Second-order bounds on the occupation of 9σ in triplet CaC

CaC has a bond of 2.30 Å, with z pointing from Ca to C. Ĥ is the Coulomb Hamiltonian of 6 electrons (20 more are frozen) in 8 orbitals: 7σ² 8σ² 3π² of Hartree–Fock (ROHF) in cc-pVTZ, and the 4 virtual combinations closest to the ANO-RCC-MB space. Its rounded integrals define a finite-basis problem, not the continuum one. Energies are in Eh, with totals counted from E(ROHF) = −714.438 Eh. The spin-averaged Fock levels are 7σ −0.672 (87% on C), 8σ −0.198 (60% on Ca), 3π −0.095 (96% on C), 9σ 0.039 (54% on Ca), 4π 0.076 (96% on Ca) and 10σ 0.185 (75% on Ca). Percentages are uncertified weights of orbitals on atoms and, below, of vectors in excitations i → a of the ROHF determinant (only the largest are listed).

ψ is the lowest of 384 ³A₂ states (in C₂v), and A is the occupation of 9σ, the number of electrons in that orbital. Operators are projected on these states. Enclose ⟨A⟩ in ψ with a width quadratic in the error of the trial states φ: configuration interaction truncated by excitation rank. A sharp floor under the second level may be used. Bounds are rounded outwards. Widths are taken from the printed bounds; other table entries, intermediate steps and diagnostics use unrounded values.

As exceptions, shares of the width and ratios quoted in the text come from the printed numbers. The bound s on the sine of φ's angle to ψ is rounded up.

The one-electron matrix of A has the rounded eigenvalues 0 (×7), 1. Filling the unrounded ones from either end with 4 up spins and 2 down spins gives A₋ = 0 ≤ A ≤ A₊ = 2. The second ³A₂ level (70% 8σ → 9σ), rounded down, is β = −0.007. A verified Cholesky factorization of Ĥ − β plus a rank-one term proves that only ψ lies below it (this step needs the whole matrix, and is not timed below). Let E and a be the means in φ, r = (Ĥ − E)φ, σ = ‖r‖ and f = (A − a)φ. By Temple and Eckart, the sine of φ's angle to ψ is at most s = σ/√(σ² + (β − E)²).

For x ⊥ φ, subtracting [Ĥ, |x⟩⟨φ| − |φ⟩⟨x|] from A leaves ⟨A⟩ unchanged since ψ is an eigenstate (the hypervirial theorem). In φ, the mean becomes a′ = a − 2⟨r, x⟩ and the spread ρ = ‖f − Kx‖, where K is Ĥ − E projected off φ. Splitting ψ along and across φ then puts ⟨A⟩ between a′ ∓ 2sρ + s²(A∓ − a′ ∓ 2σ‖x‖), and solving Kx ≈ f removes the term linear in s.

CISDTQ has E = −0.0853 and σ = 0.005912, so s = 0.005912/√(0.005912² + 0.0783²) ≈ 0.0753. It has a = 0.4775, ‖f‖ = 0.7334 and ⟨r, f⟩ = 0. On f, K has mean 0.30408 and root mean square 0.37243, so the best multiple is x = (0.30408/0.37243²) f = 2.19 f, with ρ = 0.7334×√(1 − (0.30408/0.37243)²) ≈ 0.423. With x minimizing ρ among m vectors f, Kf, …:
m | ms | ρ | ‖x‖ | a′ | 2sρ | lower | upper
0 | – | 0.733 | 0 | 0.4775 | 0.110 | 0.36 | 0.60
1 | 0.8 | 0.423 | 1.61 | 0.4775 | 0.0637 | 0.41 | 0.55
2 | 3 | 0.275 | 2.53 | 0.4777 | 0.0414 | 0.433 | 0.528
4 | 4 | 0.193 | 3.14 | 0.4774 | 0.0290 | 0.445 | 0.516
8 | 6 | 0.0709 | 4.26 | 0.4774 | 0.0107 | 0.463 | 0.497
16 | 8 | 0.00225 | 4.65 | 0.4773 | 0.000339 | 0.473 | 0.487
32 | 12 | 1.29×10⁻⁶ | 4.65 | 0.4773 | 1.95×10⁻⁷ | 0.474 | 0.487

At m = 16 the bounds are 0.4773 − 0.000339 − 0.00566×(0.477 + 0.055) and 0.4773 + 0.000339 + 0.00566×(1.523 + 0.055). The two terms in ρ are then 4.8% of the width, against 92% at m = 0. The last x is 41% 8σ → 9σ, 28% ROHF and 19% 8σ² → 9σ², and its largest contributions to a′ − a are −4.7×10⁻⁵ (7σ 8σ² 3π² → 9σ² 4π² 10σ), −2.9×10⁻⁵ (7σ² 8σ² → 9σ² 4π²) and −1.8×10⁻⁵ (7σ² 8σ² 3π → 9σ² 4π 10σ²).

Diagonalization gives 0.477360, from which these errors are counted. Trial states that give no bound, or are all but exact, are left out. Each row uses the first m within 15% of its best width, and the last column divides its width by 0.477, the distance from ROHF's 0 to the uncertified true 0.477 (A₋ or A₊ marks a bound no better than that):
φ | dimension | σ | s | error of a | of the last a′ | width at m = 0 | m used | lower | upper | relative width
CIS | 15 | 0.150 | 0.995 | −0.038 | −3.5 | 2.0 | 0 | A₋ | A₊ | 4.2
CISD | 85 | 0.0563 | 0.601 | −0.021 | −0.0032 | 1.9 | 8 | A₋ | 1.3 | 2.7
CISDT | 227 | 0.0326 | 0.388 | −0.0033 | −0.0014 | 1.3 | 16 | 0.35 | 0.76 | 0.86
CISDTQ | 349 | 0.00591 | 0.0753 | 0.00011 | −2.0×10⁻⁵ | 0.24 | 16 | 0.473 | 0.487 | 0.029
CISDTQ5 | 383 | 0.000255 | 0.00326 | −2.5×10⁻⁷ | −1.6×10⁻⁸ | 0.0097 | 32 | 0.477354 | 0.477376 | 4.6×10⁻⁵

For CIS the commutator gains less than 15%. From CISD to CISDTQ5, s falls 180-fold, the plain width 200-fold and the corrected one 59000-fold. The largest changes of occupation from ROHF are 7σ −0.026, 8σ −0.508, 9σ +0.477, 4π +0.031 and 10σ +0.045 (uncertified).

Changing Ca–C from 2.30 Å, with new orbitals, CISDTQ5 gives:
Ca–C | ROHF | range | s | m | ρ | a′ | lower | upper
2.00 Å | 0 | [0, 2] | 0.0051 | 32 | 1.6×10⁻⁶ | 0.496120 | 0.496106 | 0.496158
2.70 Å | 0 | [0, 2] | 0.0064 | 32 | 7.2×10⁻⁶ | 0.391513 | 0.391496 | 0.391578
3.10 Å | 0 | [0, 2] | 0.0045 | 32 | 1.9×10⁻⁵ | 0.254406 | 0.254400 | 0.254442
3.70 Å | 0 | [0, 2] | 0.0015 | 32 | 1.6×10⁻⁵ | 0.1044049 | 0.1044046 | 0.1044088

So ⟨A⟩ falls at each step from 2.00 Å to 3.70 Å.